Two-electron density-matrix bounds for HPF with F–P–H at 165°, (11e, 8o)

The model geometry is Cs, with these bond lengths in Å: P–F 1.62; P–H 1.44. Angle: H–P–F 96°. From there the angle F–P–H is set to 165°. H is the Coulomb Hamiltonian of 11 electrons in the 8 natural orbitals of a ²A″ CASSCF/def2-SVP solution, with 7 inner orbitals (6 a′, 1 a″) kept full. This finite model is defined by its integrals in double precision, and its lower bounds say nothing about the continuum.

Orbitals (Cs labels; main atomic weights; outer means beyond the valence shells):
1 (a′): on F; F 2s 87%
2 (a′): on P; P 3s 72%, P 3p 14%
3 (a″): F 2pπ
4 (a′): F 2p
5 (a′): on F; F 2p 79%, P 3p 18%
6 (a″): P 3pπ
7 (a′): σ*(P–F); P 3p 52%, F 2p 14%, non-valence 25%
8 (a′): outer F p

The determinant Φ with occupations |22222100⟩ and unpaired spins up lies at −440.3970 hartree. E is H's lowest doublet eigenvalue, in millihartree (mEh) from there, and −E will be called the correlation energy. How closely does each positivity condition bound E, and what does it forbid?

Energy bounds are rounded outwards (lower ones down, upper ones up). The gaps and percentages that follow come from the printed numbers, and are rounded down where marked ≥.

⟨H⟩ is linear in the one- and two-electron density matrices (the moments), so its minimum under conditions that every state obeys is a lower bound, here certified in interval arithmetic. The minimizing moments are called the optimum. With annihilators a, occupations n = a†a and their total N, ⟨B†B⟩ ≥ 0 for any linear combination B of monomials aa (D), a†a† (Q) or a†a (G). For aaa (T1) or a†aa (T2), the three-electron terms cancel in ⟨B†B + BB†⟩ ≥ 0. With S_z = S = 1/2, the sum rules are ⟨X(N↑ − 6)⟩ = ⟨X(N↓ − 5)⟩ = ⟨XS₊⟩ = 0 for X = 1 or a†a. They fix 15 ↑↑, 30 ↑↓ and 10 ↓↓ electron pairs, and 1, 6 and 3 hole pairs. The 1,596 distinct moments fill blocks of these sizes.
operators | A′ | A″
D, Q, ΔS_z = 0 | 40 | 24
D, Q, ΔS_z = ±1 | 16 | 12
G, ΔS_z = 0 | 80 | 48
G, ΔS_z = ±1 | 40 | 24
T1, ΔS_z = ±1/2 | 120 | 104
T1, ΔS_z = ±3/2 | 26 | 30
T2, ΔS_z = ±1/2 | 408 | 328
T2, ΔS_z = ±3/2 | 120 | 104

H couples Φ by V = 199 mEh to a function with occupations |22220120⟩ that lies Δ = 1686 above it, so those two alone reach about Δ/2 − √(V² + Δ²/4) = −23. Full CI (492 ²A″ functions) gives a state Ψ with the leading weights |22222100⟩ 0.973, |22220120⟩ 0.0094, |22211111⟩ 0.0082, |22121210⟩ 0.0032, |22202102⟩ 0.0030, |22112201⟩ 0.0011 and occupations 2.000, 1.998, 1.995, 1.983, 1.969, 1.005, 0.033, 0.017. Ψ proves E ≤ −66.9070 and is numerically exact, so a lower bound's gap to that is its own slack. Among cheaper upper bounds, CISD (112 functions) gives −64.6, CISDT (302 functions) gives −66.03 and CISDTQ (457 functions) gives −66.865, with excitations counted by orbital occupations.

In the ladder, Pauli caps each spin orbital at one electron. An eigenvalue is the least value of a condition's mean square over B with coefficients of norm 1, and the last column has those below −10⁻⁵ of the next two conditions, at each optimum.
conditions | E ≥ | gap | gap over −E | seconds | eigenvalues
D | −11039 | 10972.093 | 16399% | 3.2 | Q −4.3, G −24
D+Pauli | −8304 | 8237.093 | 12311% | 2.7 | Q −1.0, G −7.9
DQ | −310 | 243.093 | 363% | 3.6 | G −0.57, T1 −0.16
DG | −78.77 | 11.863 | 18% | 5.1 | Q −0.020, T1 −0.014
DQG | −69.70 | 2.793 | 4.2% | 4.7 | T1 −0.0013, T2 −0.0021
DQG+T1 | −68.735 | 1.828 | 2.7% | 7.2 | T2 −0.00083
DQG+T2 | −67.0330 | 0.1260 | 0.19% | 43 | –
DQG+T1+T2 | −67.0330 | 0.1260 | 0.19% | 42 | –

D alone lets orbital 1 [on F] hold 5.31 electrons, and Pauli closes 25% of the D gap.

The D+Pauli optimum violates Q, for example on orbitals 2 [on P] and 6 [P 3pπ]. For B = a†₂↑a†₆↑, B†B = (1−n₂↑)(1−n₆↑) = 1 − n₂↑ − n₆↑ + n₂↑n₆↑ has the rounded mean 0.000 in Ψ, but −0.913 in that optimum. In all, Q closes 97% of the D+Pauli gap. Imposing this inequality alone gives E ≥ −8170, or 1.7% of the gain from Q. All of Q on these 2 orbitals gives E ≥ −7570, or 9.2% of that gain.

The DQ optimum violates G, for example on orbitals 4 [F 2p], 5 [on F], 7 [σ*(P–F)] and 8 [outer F p]. Take B₁ = a†₈↑a₄↑, B₂ = a†₈↓a₄↓ and B₃ = a†₅↓a₇↓.
rounded mean of | Ψ | DQ
B₁†B₁ = n₄↑(1−n₈↑) = n₄↑ − n₄↑n₈↑ | 0.991 | 0.935
B₂†B₂ = n₄↓(1−n₈↓) = n₄↓ − n₄↓n₈↓ | 0.991 | 0.933
B₃†B₃ = (1−n₅↓)n₇↓ = n₇↓ − n₅↓n₇↓ | 0.015 | 0.063
B₁†B₂ = a†₄↑a₈↑a†₈↓a₄↓ = −a†₄↑a†₈↓a₈↑a₄↓ | 0.005 | 0.000
B₁†B₃ = a†₄↑a₈↑a†₅↓a₇↓ = −a†₄↑a†₅↓a₈↑a₇↓ | 0.049 | 0.242
B₂†B₃ = a†₄↓a₈↓a†₅↓a₇↓ = −a†₄↓a†₅↓a₈↓a₇↓ | 0.039 | 0.242
For B = B₁ + B₂ − 3B₃, the last column gives ⟨B†B⟩ = 0.935 + 0.933 + 9×0.063 + 2×0.000 − 6×0.242 − 6×0.242 = −0.469, against 1.599 in Ψ. In all, G closes 99% of the DQ gap. Imposing this 3×3 block alone gives E ≥ −298, or 5.0% of the gain from G. All of G on these 4 orbitals gives E ≥ −169.9, or 58% of that gain.

The DG optimum violates Q, for example on orbitals 5 [on F] and 7 [σ*(P–F)]. Take B₁ = a†₇↑a†₇↓ and B₂ = a†₅↑a†₅↓.
rounded mean of | Ψ | DG
B₁†B₁ = (1−n₇↑)(1−n₇↓) = 1 − n₇↑ − n₇↓ + n₇↑n₇↓ | 0.9773 | 0.9720
B₂†B₂ = (1−n₅↑)(1−n₅↓) = 1 − n₅↑ − n₅↓ + n₅↑n₅↓ | 0.0098 | 0.0091
B₁†B₂ = a₇↓a₇↑a†₅↑a†₅↓ = a†₅↑a†₅↓a₇↓a₇↑ | −0.0965 | −0.1087
In the last column the cross term's size exceeds the Cauchy–Schwarz limit √(0.9720×0.0091) = 0.0940. For B = B₁ + 7B₂, ⟨B†B⟩ = 0.9720 + 49×0.0091 − 14×0.1087 = −0.1039, against 0.1065 in Ψ. In all, Q closes 76% of the DG gap. Imposing this 2×2 block alone gives E ≥ −78.55, or 2.4% of the gain from Q. All of Q on these 2 orbitals gives E ≥ −78.44, or 3.6% of that gain.

The DQG optimum violates T1, for example on orbitals 4 [F 2p], 5 [on F] and 8 [outer F p]. Take B₁ = a₈↓a₅↓a₄↑ and B₂ = a₈↑a₅↓a₄↓ (braces are anticommutators).
rounded mean of | Ψ | DQG
{B₁†, B₁} = n₄↑n₅↓n₈↓ + (1−n₄↑)(1−n₅↓)(1−n₈↓) = 1 − n₄↑ − n₅↓ − n₈↓ + n₄↑n₅↓ + n₄↑n₈↓ + n₅↓n₈↓ | 0.00578 | 0.00518
{B₂†, B₂} = n₄↓n₅↓n₈↑ + (1−n₄↓)(1−n₅↓)(1−n₈↑) | 0.00420 | 0.00313
{B₁†, B₂} = [n₅↓ + (1−n₅↓)]a†₄↑a†₈↓a₈↑a₄↓ = a†₄↑a†₈↓a₈↑a₄↓ | −0.00454 | −0.00449
In the last column the cross term's size exceeds the Cauchy–Schwarz limit √(0.00518×0.00313) = 0.00403. For B = B₁ + B₂, ⟨B†B + BB†⟩ = 0.00518 + 0.00313 − 2×0.00449 = −0.00067, against 0.00090 in Ψ. In all, T1 closes 35% of the DQG gap. Imposing this 2×2 block alone gives E ≥ −69.68, or 2.1% of the gain from T1. All of T1 on these 3 orbitals gives E ≥ −69.66, or 4.1% of that gain.

The DQG optimum violates T2, for example on orbitals 4 [F 2p], 7 [σ*(P–F)] and 8 [outer F p]. Take B₁ = a†₇↑a₈↓a₄↑ and B₂ = a†₇↓a₈↓a₄↓.
rounded mean of | Ψ | DQG
{B₁†, B₁} = n₄↑(1−n₇↑)n₈↓ + (1−n₄↑)n₇↑(1−n₈↓) = n₇↑ − n₄↑n₇↑ + n₄↑n₈↓ − n₇↑n₈↓ | 0.0041 | 0.0033
{B₂†, B₂} = n₄↓(1−n₇↓)n₈↓ + (1−n₄↓)n₇↓(1−n₈↓) | 0.0007 | −0.0002
{B₁†, B₂} = −[n₈↓ + (1−n₈↓)]a†₄↑a†₇↓a₇↑a₄↓ = −a†₄↑a†₇↓a₇↑a₄↓ | −0.0008 | −0.0016
The last column's −0.0002 for B₂ is already impossible, and the cross term makes it worse. For B = B₁ + 2B₂, ⟨B†B + BB†⟩ = 0.0033 − 4×0.0002 − 4×0.0016 = −0.0039, against 0.0037 in Ψ. In all, T2 closes 95% of the DQG gap. Imposing this 2×2 block alone gives E ≥ −69.64, or 2.2% of the gain from T2. All of T2 on these 3 orbitals gives E ≥ −69.46, or 9.0% of that gain.

The DQG+T1 optimum violates T2, for example on orbitals 3 [F 2pπ] and 6 [P 3pπ]. For B = a†₃↑a₆↓a₃↓, {B†, B} = (1−n₃↑)n₃↓n₆↓ + n₃↑(1−n₃↓)(1−n₆↓) = n₃↑ − n₃↑n₃↓ − n₃↑n₆↓ + n₃↓n₆↓ has the mean 0.00010 in Ψ, but −0.00005 in that optimum. In all, T2 closes 93% of the DQG+T1 gap. Imposing this inequality alone gives E ≥ −68.733, or 0.1% of the gain from T2. All of T2 on these 2 orbitals gives E ≥ −68.732, or 0.2% of that gain.

The optima's moments, here and above, are uncertified. In this selection, n with no arrow counts both spins, and S is an orbital's spin.
rounded mean of | Ψ | DQG+T1+T2 | DQG+T1 | DQG | DQ
n₁ | 2.000 | 2.000 | 1.999 | 1.999 | 2.000
n₂ | 1.998 | 1.998 | 1.998 | 1.997 | 1.987
n₃ | 1.995 | 1.995 | 1.994 | 1.994 | 1.864
n₄ | 1.983 | 1.983 | 1.982 | 1.982 | 1.872
n₅ | 1.969 | 1.969 | 1.967 | 1.967 | 1.873
n₆ | 1.005 | 1.005 | 1.006 | 1.007 | 1.138
n₇ | 0.033 | 0.033 | 0.035 | 0.036 | 0.134
n₈ | 0.017 | 0.017 | 0.018 | 0.018 | 0.131
a†₇↑a†₇↓a₅↓a₅↑ | −0.096 | −0.097 | −0.099 | −0.100 | −0.240
a†₈↑a†₈↓a₄↓a₄↑ | −0.056 | −0.056 | −0.058 | −0.061 | −0.240
a†₇↑a†₇↓a₂↓a₂↑ | −0.018 | −0.018 | −0.020 | −0.024 | −0.039
S₅·S₇ | −0.008 | −0.008 | −0.008 | −0.008 | 0.000
S₄·S₈ | −0.007 | −0.007 | −0.007 | −0.007 | −0.001

So −67.0330 ≤ E ≤ −66.9070. CISD provably holds at least 64.6/69.70 ≥ 92.6% of the correlation energy by DQG, and 64.6/67.0330 ≥ 96.3% by DQG+T1+T2.